Moment hierarchy for the spin-1/2 Heisenberg model on the Shastry–Sutherland lattice with centred squares, J = (1, 0.4, −0.8)

Spins 1/2 sit on the infinite Shastry–Sutherland lattice with centred squares. Its 2D cell has six sites (A1 to A4, B1, B2), and A2(0,−1) is A2 shifted by (0,−1) cells. Each cell's 18 bonds form three symmetry classes:
class 1, J₁ = 1: A1–A2, A1–A2(0,−1), A1–A3, A1–A3(−1,0), A2–A4, A2–A4(−1,0), A3–A4, A3–A4(0,−1) (making a connected net)
class 2, J₂ = 0.4: A1–A4(−1,0), A2–A3(0,1) (making dimers)
class 3, J₃ = −0.8: A1–B1, A1–B2, A2–B1(0,1), A2–B2, A3–B1(1,0), A3–B2, A4–B1(1,1), A4–B2 (spokes, making a connected net)
H = Σ J Sᵢ·Sⱼ counts each bond once, with ħ = 1. Bound the ground-state energy per site, e.

Bounds and proved ranges are rounded outwards (lower ends down, upper ends up), and a tiny safety margin can shift even round values. Gaps and percentages come from the printed numbers.

Let c₁, c₂, c₃ be the means of ⟨S·S⟩ over each class. Then e = (4/3)c₁ + (2/15)c₂ − (16/15)c₃. Squares give a first bound. Their four-spin terms cancel by S×S = iS, and an unbonded pair is given its extreme S·S.
Let S be A1's spin, and L₁ the sum over A2, A2(0,−1), A3, A3(−1,0), L₂ the spin of A4(−1,0) and L₃ the sum over B1, B2. For U = −2.9 S − 0.5 L₁ − 0.2 L₂ + iS×(L₁ + 0.4 L₂) and V = 1.4 + S·(L₁ + 0.4 L₂),
  0 ≤ U†·U + V² = 8.2675 + 9.5 S·L₁ + 4.28 S·L₂ + L₁² + 0.8 L₁·L₂ + 0.16 L₂².
On average S·L₁ = 4c₁, S·L₂ = c₂, L₁² ≤ 5.5 + 2c₂, L₁·L₂ ≤ 0.5 + 2c₁ and L₂² = 0.75, so 39.6 c₁ + 6.28 c₂ ≥ −14.2875.
Let S be B1's spin, and L₃ the sum over A1, A2(0,−1), A3(−1,0), A4(−1,−1). For U = 0.7 S − 0.5 L₃ + iS×L₃ and V = −0.3 + S·L₃,
  0 ≤ U†·U + V² = 0.4575 − 4.7 S·L₃ + L₃².
On average S·L₃ = 4c₃ and L₃² ≤ 4 + 8c₁, so 8c₁ − 18.8 c₃ ≥ −4.4575.
Multiplying by 0.02221 and 0.05674 and adding gives e ≥ −0.57025 + R, with the remainder R = −0.00011 c₁ − 0.00615 c₂ + 0.00005 c₃ (rounded away from zero). Since c₁ ≤ 1/4, c₂ ≤ 1/4 and c₃ ≥ −3/4, R ≥ −0.00161. So e ≥ −0.5719.

Any state bounds e from above. These repeat a unit along the given cell vectors, perhaps with commuting or disjoint gates on top, so that interval arithmetic can evaluate them on the infinite lattice.
optimized unit | repeated by | e ≤
twelve unentangled spins | (1,1) (1,−1) | −0.3333
twelve spins with 36 commuting gates exp(−iθSᶻSᶻ), one a bond, in local axes | (1,1) (1,−1) | −0.4265
one 16-site and eight 1-site clusters | (2,0) (0,2) | −0.4121
one 12-site cluster joined by two 4-site gates | (1,1) (1,−1) | −0.4395

The matrix ⟨P†Q⟩ over any list of operators is positive semidefinite in every state. A ground state averaged over symmetries keeps its energy, so entries can be equated under translations and 8 point operations, and many vanish or coincide by spin symmetries and time reversal. Optimizing over the remaining entries, or moments, is a semidefinite program, whose dual certificate is verified in interval arithmetic. Lists are centred on A1 and B1, with 1 included, and reach is the sum of an operator's sites' distances from the centre, in bonds. For example, with A1, A2, A4(−1,0) as sites 0 to 2, the matrix's real part, summed over components, includes
P \ Q | S₀ | S₁ | S₂ | iS₀×S₁ | iS₀×S₂
S₀ | 3/4 | c₁ | c₂ | −c₁ | −c₂
S₁ | c₁ | 3/4 | c₁ | c₁ | 0
S₂ | c₂ | c₁ | 3/4 | 0 | c₂
iS₀×S₁ | −c₁ | c₁ | 0 | 3/8 − (1/2)c₁ | (1/2)c₁
iS₀×S₂ | −c₂ | 0 | c₂ | (1/2)c₁ | 3/8 − (1/2)c₂

rung | operators added (how many at each centre) | moments | e ≥ | relative gap to −0.4395 | uncertified c₁, c₂, c₃ | seconds
1 | Sᵢ to reach 1 (8+5) | 10 | −1.0030 | 128% | −0.65, 0.50, 0.19 | <0.1
2 | Sᵢ to reach 2 (23+17) | 35 | −1.0001 | 128% | −0.66, 0.56, 0.19 | <0.1
3 | Sᵢ·Sⱼ on bonds to reach 3 (36+24) | 149 | −0.6248 | 42% | −0.43, 0.17, 0.06 | <0.1
4 | Sᵢ×Sⱼ on bonds to reach 4 (53+36) | 520 | −0.5103 | 16% | −0.32, 0.14, 0.09 | 0.2
5 | rank-2 SᵢSⱼ on bonds to reach 3 (36+24) | 520 | −0.5103 | 16% | −0.32, 0.14, 0.09 | 0.3
6 | products of spins two steps apart to reach 2 (87+42) | 1379 | −0.5010 | 14% | −0.33, 0.15, 0.08 | 1
7 | three-spin products to reach 2 (84+24) | 1379 | −0.4896 | 11% | −0.32, 0.15, 0.07 | 2
8 | Sᵢ to reach 3 (47+37); Sᵢ×Sⱼ on bonds to reach 6 (118+92); three-spin products to reach 3 (200+104) | 4439 | −0.4802 | 9.3% | −0.32, 0.15, 0.07 | 30
Rank 2 is the symmetric traceless part of the tensor product, and pairs two steps apart get all three products. Three-spin products live on connected triples, as Sᵢ(Sⱼ·Sₖ) and Sᵢ·(Sⱼ×Sₖ). The levels of a four-arm star require 4c₁ ≥ −1.5, but rungs 1, 2 and 3 have −2.60, −2.64 and −1.72. Rung 4 has −1.28.

Starting from rung 7's −0.4896, each group of operators is either dropped or extended by one shell, and the extensions' gains were used to choose rung 8:
operators | e ≥ if dropped | next reach (how many) | moments | e ≥ if extended
Sᵢ | −0.4974 | 3 (47+37) | 1836 | −0.4878
Sᵢ·Sⱼ on bonds | −0.4900 | 4 (53+36) | 1572 | −0.4895
Sᵢ×Sⱼ on bonds | −0.4976 | 5 (90+68) | 2162 | −0.4862
rank-2 SᵢSⱼ on bonds | −0.4896 | 4 (53+36) | 1572 | −0.4896
products of spins two steps apart | −0.4944 | 3 (189+114) | 2603 | −0.4873
three-spin products | −0.5010 | 3 (200+104) | 2267 | −0.4845
Dropping three-spin products costs most, 0.0114 or 23% of that rung's gap. Of the extensions that were run, that of three-spin products gains most, 0.0051 or 10% of that rung's gap. Adding Sᵢ·Sⱼ on bonds gained 0.3753 at first, but only 0.0004 of that is lost by dropping them now.

Rung 8 raises the −0.5719 worked out above to −0.4802, with a separate certificate that isn't printed. So −0.4802 ≤ e ≤ −0.4395, which is 0.1062 to 0.1469 below the unentangled state's −0.3333. Diagonalizing 18 sites with periods (1,1) (1,−2) gives an uncertified −0.4742. Minimizing and maximizing a mean under rung 7 and e ≤ −0.4395 bounds it too.
symmetry-averaged mean | rung 8, uncertified | best trial state | proved range
c₁ | −0.321 | −0.311 | −0.353 to −0.221
c₂ | 0.152 | 0.175 | ≥ −0.159
c₃ | 0.068 | 0.046 | −0.003 to 0.124
S·S on A1–B1(0,1) (2 steps) | −0.081 | not run | −0.255 to 0.130
S·S on A1–A4 (2 steps) | 0.205 | not run | ≥ 0.046
S·S on A1–B1(1,1) (3 steps) | 0.084 | not run | ≥ −0.277
S·S on A1–B1(−1,0) (3 steps) | −0.034 | not run | not run
S·S on A1–B1(1,−1) (4 steps) | 0.021 | not run | not run

At other values of J₃, rung 7 and a state with commuting gates, its repeating unit and angles chosen afresh for each row, give these bounds, beside the rung's uncertified means:
J₃ | e ≥ | e ≤ | relative gap | c₁ | c₂ | c₃ | S·S on A1–B1(0,1)
−1.4 | −0.5551 | −0.4770 | 16% | −0.30 | 0.09 | 0.09 | −0.13
−1.2 | −0.5315 | −0.4577 | 16% | −0.31 | 0.12 | 0.09 | −0.12
−1 | −0.5096 | −0.4409 | 16% | −0.32 | 0.13 | 0.08 | −0.10
−0.6 | −0.4717 | −0.4147 | 14% | −0.33 | 0.16 | 0.06 | −0.08
−0.4 | −0.4569 | −0.4049 | 13% | −0.34 | 0.18 | 0.05 | −0.06
0 | −0.4422 | −0.3977 | 11% | −0.35 | 0.20 | 0.00 | 0.00